The saturation field of the spin-(1, ½) Ising–Heisenberg two-leg ladder with single-ion anisotropy

Each cell n ∈ ℤ has spins aₙ and bₙ of lengths 1 and ½ (ħ = 1), and

H = H₀ − h Sᶻ_total, with H₀ = Σₙ [−aᶻₙaᶻₙ₊₁ − bᶻₙbᶻₙ₊₁ + 2 aₙ·bₙ + 0.5 (aᶻₙ)²].

Bracket h_sat, the least h at which the polarized state is a ground state.

Bounds and percentage ranges are rounded outwards (lower ends down, upper ends up), but values after ≈ are rounded to the nearest. Excesses come from the printed numbers.

The polarized state has ⟨H₀⟩ = −1 − 1/4 + 2 × 1/2 + 0.5 × 1 = 0.25 per cell. A magnon (one spin lowered by a step) of momentum k costs an eigenvalue of h + T, where the Hermitian matrix T has

T_aa = 0.5, T_bb = −1, T_ab = √2.

At every k, det(h + T) = h² − 0.5h − 2.5. The largest root in h is the same at every k (a flat band). Below it a magnon lowers the energy, so h_sat ≥ h₁ = (1 + √41)/4 ≈ 1.85078.

For each spin let ν = s − Sᶻ and β = S⁺/√(2s). Then, summing the quadratic form over sites, H = const + β†(h + T)β + V, with

V = Σₙ [−ν(aₙ)ν(aₙ₊₁) − ν(bₙ)ν(bₙ₊₁) + 2 ν(aₙ)ν(bₙ) + (h + 1.5) ν(aₙ)(ν(aₙ) − 1)/2].

Magnons attract through ν(aₙ)ν(aₙ₊₁) and ν(bₙ)ν(bₙ₊₁), so h₁ might not suffice.

N magnons that change H₀ by E prove h_sat ≥ −E/N. A site named twice is lowered twice. On Bloch sums of the magnon pairs a₁a₂, a₁b₂, b₁a₂ and b₁b₂ with momentum 0, H₀ changes by [[0, √2, √2, 0], [√2, −0.5, 0, √2], [√2, 0, −0.5, √2], [0, √2, √2, −3]], with lowest level at most −4.3595, so h_sat ≥ 2.1797, above h₁. Each row below limits the span from the first magnon to the last, in sites ordered a₁, b₁, a₂, …, which cramps the larger N.

N | greatest span | states | momentum | mean span | h_sat ≥ | above h₁?
2 | 48 | 97 | 0 | 2.0 | 2.17979 | yes
3 | 24 | 600 | 0 | 4.0 | 2.29793 | yes
4 | 12 | 644 | 0 | 6.0 | 2.35806 | yes
5 | 8 | 404 | 0 | 7.8 | 2.27152 | yes
6 | 6 | 144 | 0 | 5.4 | 1.11304 | no

The four magnons favour b₁b₂b₃b₄ (48%), a₁b₂b₃b₄ (11%) and b₁b₂b₃a₄ (11%), with the rest spread over other configurations. A matrix-product state of bond dimension 8 has ⟨H₀⟩ ≤ −2.289257 and ⟨Sᶻ⟩ ≥ 0.499999 per cell, which gives h_sat ≥ (0.25 + 2.289257)/(1.5 − 0.499999) ≥ 2.53925.

From above, H is the sum of the translates of

K = −aᶻ₁aᶻ₂ − bᶻ₁bᶻ₂ + a₁·b₁ + a₂·b₂ + (1/4) [(aᶻ₁)² + (aᶻ₂)²] − h[(1/2) (aᶻ₁ + aᶻ₂ + bᶻ₁ + bᶻ₂)],

whose polarized state lies below all its states with 1, 2, 3 and 4 magnons beyond h ≈ 1.851, 2.5513, 1.174 and 1.276 respectively (no larger number needs more than the highest of these), so h_sat ≤ 2.552. Longer runs of sites, and added terms that cancel between translates, give these upper bounds:

best cluster tried of each length | equal shares | best terms added | excess over 2.53925 | time
a₁…b₂ | 2.552 | 2.552 | 0.50% | 0.05 s
a₁…a₃ | 2.807 | 2.54021 | 0.038% | 0.1 s
a₁…b₃ | 2.559 | 2.54021 | 0.038% | 0.2 s
a₁…a₄ | 2.712 | 2.53936 | 0.0043% | 1 s

So 2.53925 ≤ h_sat ≤ 2.53936, which exceeds h₁ by 37.1 to 37.3%. The lower bound comes from the matrix-product state, and the upper from the row a₁…a₄, by separate certificates that are not printed.

With coupling g on (aᶻₙ)², and 2, 3 and 4 magnons kept within spans of only 32, 16 and 10 sites, which can understate or hide their binding:

g | h₁ | reached at | from 2 to 4 magnons | best upper bound on a₁…b₃
0.25 | (1 + √177)/8 ≈ 1.7880 | every k | 2.3163 (N = 4) | 2.5051
0.75 | (3 + 3√17)/8 ≈ 1.9212 | every k | 2.4064 (N = 4) | 2.5813
1 | 2 | every k | 2.4631 (N = 4) | 2.6301
1.5 | (3 + √33)/4 ≈ 2.1861 | every k | 2.6107 (N = 4) | 2.7621
2 | 1 + √2 ≈ 2.4142 | every k | 2.8224 (N = 4) | 2.9662